The magnetization curve of the spin-½ XXZ two-leg ladder

Each cell n ∈ ℤ has spins aₙ and bₙ of length ½ (ħ = 1), and

H = H₀ − h Sᶻ_total, with H₀ = Σₙ [aˣₙaˣₙ₊₁ + aʸₙaʸₙ₊₁ + bˣₙbˣₙ₊₁ + bʸₙbʸₙ₊₁ + 0.5 (aᶻₙaᶻₙ₊₁ + bᶻₙbᶻₙ₊₁ + aˣₙbˣₙ + aʸₙbʸₙ) + 0.25 aᶻₙbᶻₙ].

Bound M, the ground state's Sᶻ per cell, for h ≥ 0.

Bounds on energies, M and h are rounded outwards (lower ones down, upper ones up). Widths come from the printed bounds.

Let e(h) be the ground-state energy per cell. At h = 1.4, the translates of

K = aˣ₁aˣ₂ + aʸ₁aʸ₂ + bˣ₁bˣ₂ + bʸ₁bʸ₂ + 0.5 aᶻ₁aᶻ₂ + 0.5 bᶻ₁bᶻ₂ + 0.25 (aˣ₁bˣ₁ + aʸ₁bʸ₁) + 0.25 (aˣ₂bˣ₂ + aʸ₂bʸ₂) + 0.125 aᶻ₁bᶻ₁ + 0.125 aᶻ₂bᶻ₂ − 0.7 aᶻ₁ − 0.7 aᶻ₂ − 0.7 bᶻ₁ − 0.7 bᶻ₂

add up to H. The sectors of K begin at 1.7125 for total Sᶻ = −2 (1 state), 0.075 for −1 (4), −1.275 for 0 (6), −1.325 for 1 (4) and −1.0875 for 2 (1). So e(1.4) ≥ −1.325.

Below, L ≤ e comes in the same way from clusters of up to eleven spins, with optimized weights. These are separate certificates, which are not printed, and L(1.4) = −1.22 improves on the bound from K. A matrix-product state with ⟨H₀⟩ ≤ ε and magnetization m (both rounded safely) gives e ≤ U = ε − hm, rounded up. Reversing all spins shows that M ≥ 0 for h > 0. A ground state at h is a trial state at h′, so (h′ − h)M ≤ U(h) − L(h′), and the best h′ on each side gives the last column. A cluster certificate proves M = 1 for h > 1.876.

h | ε | m | U | L | proved M
0 | −0.8319 | 0 | −0.8319 | −0.857 | within ±0.14
0.2 | −0.8246 | 0.0659 | −0.8377 | −0.865 | 0 to 0.21
0.4 | −0.8025 | 0.1396 | −0.8583 | −0.884 | 0.003 to 0.28
0.6 | −0.7643 | 0.2158 | −0.8937 | −0.918 | 0.07 to 0.35
0.8 | −0.7077 | 0.2965 | −0.9449 | −0.969 | 0.15 to 0.44
1 | −0.6289 | 0.3839 | −1.0128 | −1.032 | 0.23 to 0.52
1.2 | −0.5221 | 0.4809 | −1.0991 | −1.118 | 0.33 to 0.61
1.4 | −0.3792 | 0.5907 | −1.2061 | −1.22 | 0.44 to 0.70
1.6 | −0.1915 | 0.7156 | −1.3364 | −1.3461 | 0.58 to 0.83
1.8 | 0.0672 | 0.8672 | −1.4937 | −1.5012 | 0.73 to 0.97
2 | 0.3125 | 1 | −1.6875 | −1.6875 | 1

The trial magnetization rises at every step of this grid until it saturates.

At h = 1, the rows 0.6 and 1.4 give (−0.918 + 1.0128)/0.4 ≤ M ≤ (−1.0128 + 1.22)/0.4. That interval depends on the cluster (a run of sites in the order a₁, b₁, a₂, …) as follows.

best of up to three clusters of each length, by the sum of both L | L(0.6) | L(1.4) | M(1) | width, as a part of saturation | time
a₁…b₂ | −1.275 | −1.325 | 0 to 0.79 | 79% | 0.05 s
a₁…a₃ | −1.132 | −1.286 | 0 to 0.69 | 69% | 0.09 s
a₁…b₃ | −0.986 | −1.252 | 0.06 to 0.60 | 54% | 0.07 s
a₁…a₄ | −0.964 | −1.247 | 0.12 to 0.59 | 47% | 0.1 s
a₁…b₄ | −0.937 | −1.236 | 0.18 to 0.56 | 38% | 0.4 s
a₁…a₅ | −0.93 | −1.232 | 0.20 to 0.55 | 35% | 1 s
a₁…b₅ | −0.926 | −1.224 | 0.21 to 0.53 | 32% | 5 s
first table (up to 11 spins) | −0.918 | −1.22 | 0.23 to 0.52 | 29% | 8 s

The rounded table can't prove an exactly flat plateau, but it limits how wide one can be. A state of magnetization M has ⟨H₀⟩ ≥ L + hM for every row of the first table. To be a ground state it must lie at or below every trial energy, which is possible only between the fields listed here for chosen values of M.

M | ⟨H₀⟩ ≥ | lowest h | highest h
0 | −0.857 | 0 | (−0.8025 + 0.857)/0.1396 ≤ 0.40
1/2 | −0.518 | (−0.518 + 0.6289)/(0.5 − 0.3839) ≥ 0.95 | (−0.1915 + 0.518)/(0.7156 − 0.5) ≤ 1.52